Cutting a 12-site piece of the triangular lattice into fragments: lower bounds in the Hubbard model

The sites, with one orbital each, lie on a triangular grid:

     1   2
   3   4   5   6   7
 8       9      10
  11  12

The 17 nearest-neighbour bonds are 1–2, 3–4–5–6–7, 11–12, 1–3, 1–4, 2–4, 2–5, 3–8, 4–9, 5–9, 6–10, 7–10, 8–11 and 9–12. The Hamiltonian is H = −t Σ hᵢⱼ + U Σ nᵢ↑nᵢ↓, where hᵢⱼ = Σσ (c†ᵢσ cⱼσ + h.c.) hops along a bond. Here t = 1 and U = 6, so energies are in units of t.

We bound E₀, the lowest energy of this finite lattice model with 11 electrons, using interacting pieces of at most six sites.

Bounds are rounded outwards (lower ones down, upper ones up, after a tiny safety margin that can shift even round values), unless marked “about”. Gaps and percentages come from the printed numbers.

From above, the best determinant found gives −6.593 and a Lanczos vector of spin 1/2 over 731,808 determinants gives E₀ ≤ −8.159, with a hopping energy of −12.2. For a lower bound, put xᵢ = nᵢ − 1 and qᵢ = xᵢ²/2. Since Σxᵢ = −1, the on-site terms equal 6Σqᵢ − 3, and any multiple μ(Σxᵢ + 1) can be subtracted. If H is cut into pieces, E₀ is at least the sum of their lowest eigenvalues, each taken over all electron numbers N and spins S (Anderson's bound).

Start with the bonds. Each term is shared equally among those of the 17 pieces that contain it. Here μ = −3. Like pieces share a row.

piece | how many | N, S | energy ≥
−h₁₂ + 2(q₁ + q₂) + x₁ + x₂ | 2 | 2, 0 | −1.2361
−h₁₄ + 2q₁ + 1.2q₄ + x₁ + 0.6x₄ | 4 | 2, 0 | −1.3712
−h₂₅ + 2q₂ + (3/2)q₅ + x₂ + (3/4)x₅ | 3 | 2, 0 | −1.3142
−h₃₈ + 2q₃ + 3q₈ + x₃ + (3/2)x₈ | 4 | 2, 0 | −1.1249
−h₄₅ + 1.2q₄ + 1.5q₅ + 0.6x₄ + 0.75x₅ | 1 | 2, 0 | −1.4386
−h₇,₁₀ + 3(q₇ + q₁₀) + (3/2)(x₇ + x₁₀) | 3 | 1, 1/2 or 2, 0 | −1.0001

So E₀ ≥ −2×1.2361 − 4×1.3712 − 3×1.3142 − 4×1.1249 − 1.4386 − 3×1.0001 = −20.8381. The pieces' ground states disagree: ⟨q₃⟩ is 0.122 in {3, 8} but 0.162 in {3, 4} (the symmetry-averaged trial state has 0.104). Moving a little of a term to the piece where it contributes the higher energy raises the sum.

The next table tunes the shares, then adds a free-electron piece that spans the whole graph (its minimum is −Σ|one-electron levels|), and then lets overlapping pieces trade terms Sᵢ·Sⱼ, xᵢxⱼ and longer hops that cancel in the sum. Each entry has its own tuned μ. A piece that lies inside a larger one is dropped. A linking piece is a bond that those rings miss, with its neighbours if that makes at most six.

pieces | how many | sites in each | equal | tuned | free piece | trades | gap/hopping energy | seconds
bonds | 17 | 2 | −20.84 | −20.62 | −14.47 | −14.47 | 52% | 0.9
stars (a site and its neighbours) | 8 | 3–6 | −10.70 | −9.45 | −9.45 | −9.35 | 9.8% | 4.6
connected triples | 26 | 3 | −14.88 | −11.85 | −11.42 | −11.15 | 25% | 4.8
connected sets of four | 42 | 4 | −14.43 | −9.93 | −9.93 | −9.72 | 13% | 27
fused triangles (joined in pairs where they share a bond) with linking pieces | 9 | 2–5 | −11.47 | −10.33 | −10.28 | −10.13 | 16% | 2.6

For the stars, the three steps remove 49%, 0% and 4% of the equal shares' gap. Without the free piece, the tuned bonds do worse than simply dropping U, which gives about −17.21.

Here is a whole certificate on the stars, with the shares from the column “tuned” rounded. Here μ = −0.8, which leaves a constant of −2.2. A piece's slack is its mean in the trial state less its bound.

piece | copies | N, S | energy ≥ | slack
−h₁₂ − 0.65h₁₃ − 0.9h₁₄ − 0.85h₂₄ − 0.55h₂₅ − 0.7h₃₄ − 0.5(h₄₅ + h₄₉) − 0.2h₅₉ + 5.3(q₁ + q₂) + 2.15q₃ + 4.85q₄ + 1.2q₅ + 1.45q₉ + 0.7x₁ + 0.75(x₂ + x₄) + 0.1x₃ + 0.15x₉ | 1 | 5, 1/2 | −2.080 | 0.253
−0.35h₁₃ − 0.1h₁₄ − 0.3h₃₄ − 0.45h₃₈ + 0.7q₁ + 3.25q₃ + 0.25q₄ + 0.8q₈ + 0.1x₁ + 0.45x₃ + 0.15x₈ | 1 | 4, 1 | −0.575 | 0.152
−0.15h₂₄ − 0.45(h₂₅ + h₄₅) − 0.2h₄₉ − 0.65h₅₆ − 0.55h₅₉ + 0.7(q₂ + q₄) + 3.95q₅ + 1.45q₆ + 0.95q₉ + 0.05(x₂ + x₄) + 0.5x₅ + 0.35x₆ | 1 | 4, 1 | −1.113 | 0.231
−0.55(h₃₈ + h₈,₁₁) + 0.6q₃ + 4.7q₈ + q₁₁ + 0.25x₃ + 0.5x₈ + 0.2x₁₁ | 1 | 3, 1/2 | −0.622 | 0.156
−0.05h₄₅ − 0.3h₄₉ − 0.25h₅₉ − 0.4h₉,₁₂ + 0.2q₄ + 0.15q₅ + 2.9q₉ + 0.75q₁₂ − 0.05x₅ + 0.35x₉ + 0.1x₁₂ | 1 | 4, 1 | −0.515 | 0.164
−0.35h₅₆ − (h₆₇ + h₆,₁₀ + h₇,₁₀) + 0.7q₅ + 4.55q₆ + 6(q₇ + q₁₀) + 0.35x₅ + 0.45x₆ + 0.8(x₇ + x₁₀) | 1 | 3, 1/2 | −1.211 | 0.104
−0.45h₈,₁₁ − 0.4h₁₁,₁₂ + 0.5q₈ + 4q₁₁ + 0.45q₁₂ + 0.15(x₈ + x₁₂) + 0.35x₁₁ | 1 | 3, 1/2 | −0.472 | 0.102
−0.6(h₉,₁₂ + h₁₁,₁₂) + 0.7q₉ + q₁₁ + 4.8q₁₂ + 0.3x₉ + 0.25x₁₁ + 0.55x₁₂ | 1 | 2, 0 | −0.720 | 0.187

So E₀ ≥ −2.2 − 2.080 − 0.575 − 1.113 − 0.622 − 0.515 − 1.211 − 0.472 − 0.720 = −9.508. The slacks add up to 1.349, which is this certificate's gap, and 19% of that lies in the piece on {1, 2, 3, 4, 5, 9}. The best entry in the table of all the cuts gives −9.35 ≤ E₀ ≤ −8.159.